Is there a gap in a qutrit chain with the moves 01 ↔ 21, 02 ↔ 11 and 12 ↔ 20?

Each site of an infinite chain has the states |0⟩, |1⟩, |2⟩, and H = Σhᵢ, where hᵢ acts on 2 consecutive sites as P₁ + P₂ + P₃, with orthogonal projectors on
P₁: 2|01⟩ − |21⟩
P₂: 2|02⟩ − 3|11⟩
P₃: |12⟩ − 3|20⟩
Bound Δ, the infimum of the positive spectrum over all finite defects and domain walls between zero-energy states.

All bounds are rounded outwards (lower ones down, upper ones up).

Up to period 3, the repeating patterns on which no term acts are 0 and 2.

Upper bounds. H maps a finite defect in such patterns only to other shapes and positions of it, and any positive level among these is at least Δ (z is the Bloch phase per step, tried at ±1). A search of hundreds of defects for low levels gave this example:
- …222 1 000… reaches more than 1000 shapes. Keeping 3, 10, 40, 200, 1000 of them, always adding the narrowest neighbour (widths up to 3, 4, 4, 6, 7), and minimizing ⟨H²⟩/⟨H⟩, which ignores zero modes, gives Δ ≤ 0.133, 0.0788, 0.0788, 0.0647, 0.0479, the last at z = 1.

On 3 sites, h₁+h₂ splits the strings on which it acts into connected classes:
001 021 102 111: [[52,−26,0,0], [−26,33,0,−30], [0,0,20,−30], [0,−30,−30,90]]/65, characteristic polynomial x(x − 1)(845x² − 1690x + 388), eigenvalues 0, (65 − √2285)/65, 1, (65 + √2285)/65
002 011 122 202 211: [[40,−60,0,0,0], [−60,194,0,0,−52], [0,0,13,−39,0], [0,0,−39,157,−60], [0,−52,0,−60,116]]/130, characteristic polynomial x(4225x⁴ − 16900x³ + 21255x² − 8710x + 778), eigenvalues 0, 0.122, 0.554, 1.45, 1.88
010 210: [[4,−2], [−2,1]]/5, eigenvalues 0, 1
012 020 110 212 220: [[117,−39,0,−52,0], [−39,157,−60,0,0], [0,−60,90,0,0], [−52,0,0,39,−39], [0,0,0,−39,117]]/130, characteristic polynomial x(3250x⁴ − 13000x³ + 18275x² − 10550x + 2043), eigenvalues 0, 0.399, 0.876, 1.12, 1.60
022 112 120 200: [[40,−60,0,0], [−60,103,−39,0], [0,−39,130,−39], [0,0,−39,117]]/130, characteristic polynomial x(x − 1)(1300x² − 2600x + 1093), eigenvalues 0, 0.601, 1, 1.40
101 121 201 221: [[8,−4,0,0], [−4,3,−3,0], [0,−3,17,−4], [0,0,−4,2]]/10, characteristic polynomial x(x − 1)(50x² − 100x + 13), eigenvalues 0, (10 − √74)/10, 1, (10 + √74)/10

Lower bounds. Let εₘ be the least nonzero level of m consecutive terms with open ends. Terms more than 1 apart commute, so their products are ≥ 0, and ‖h‖ ≤ 1. Squaring the block and adding its translates, as Knabe did, then gives Δ ≥ (mεₘ − 1)/(m − 1), which no length below makes positive. A semidefinite program also looks for a γ for which H² − γH splits into positive m-term pieces and positive distant products, so Δ ≥ γ.
m | largest matrix | εₘ ≥ | in the class of | unknowns in the program | γ | seconds
2 | 5 | 0.1224 | 002 | 3 | fails (≈ −0.55) | 0.02
3 | 22 | 0.00134 | 0010 | 39 | fails (≈ −0.22) | 0.03
4 | 121 | 0.000004 | 00010 | 663 | fails (≈ −0.17) | 0.6
5 | 364 | 0.00001 | 000010 | – | not run | 0.2

So Δ ≤ 0.0479, and none of these lower bounds is positive.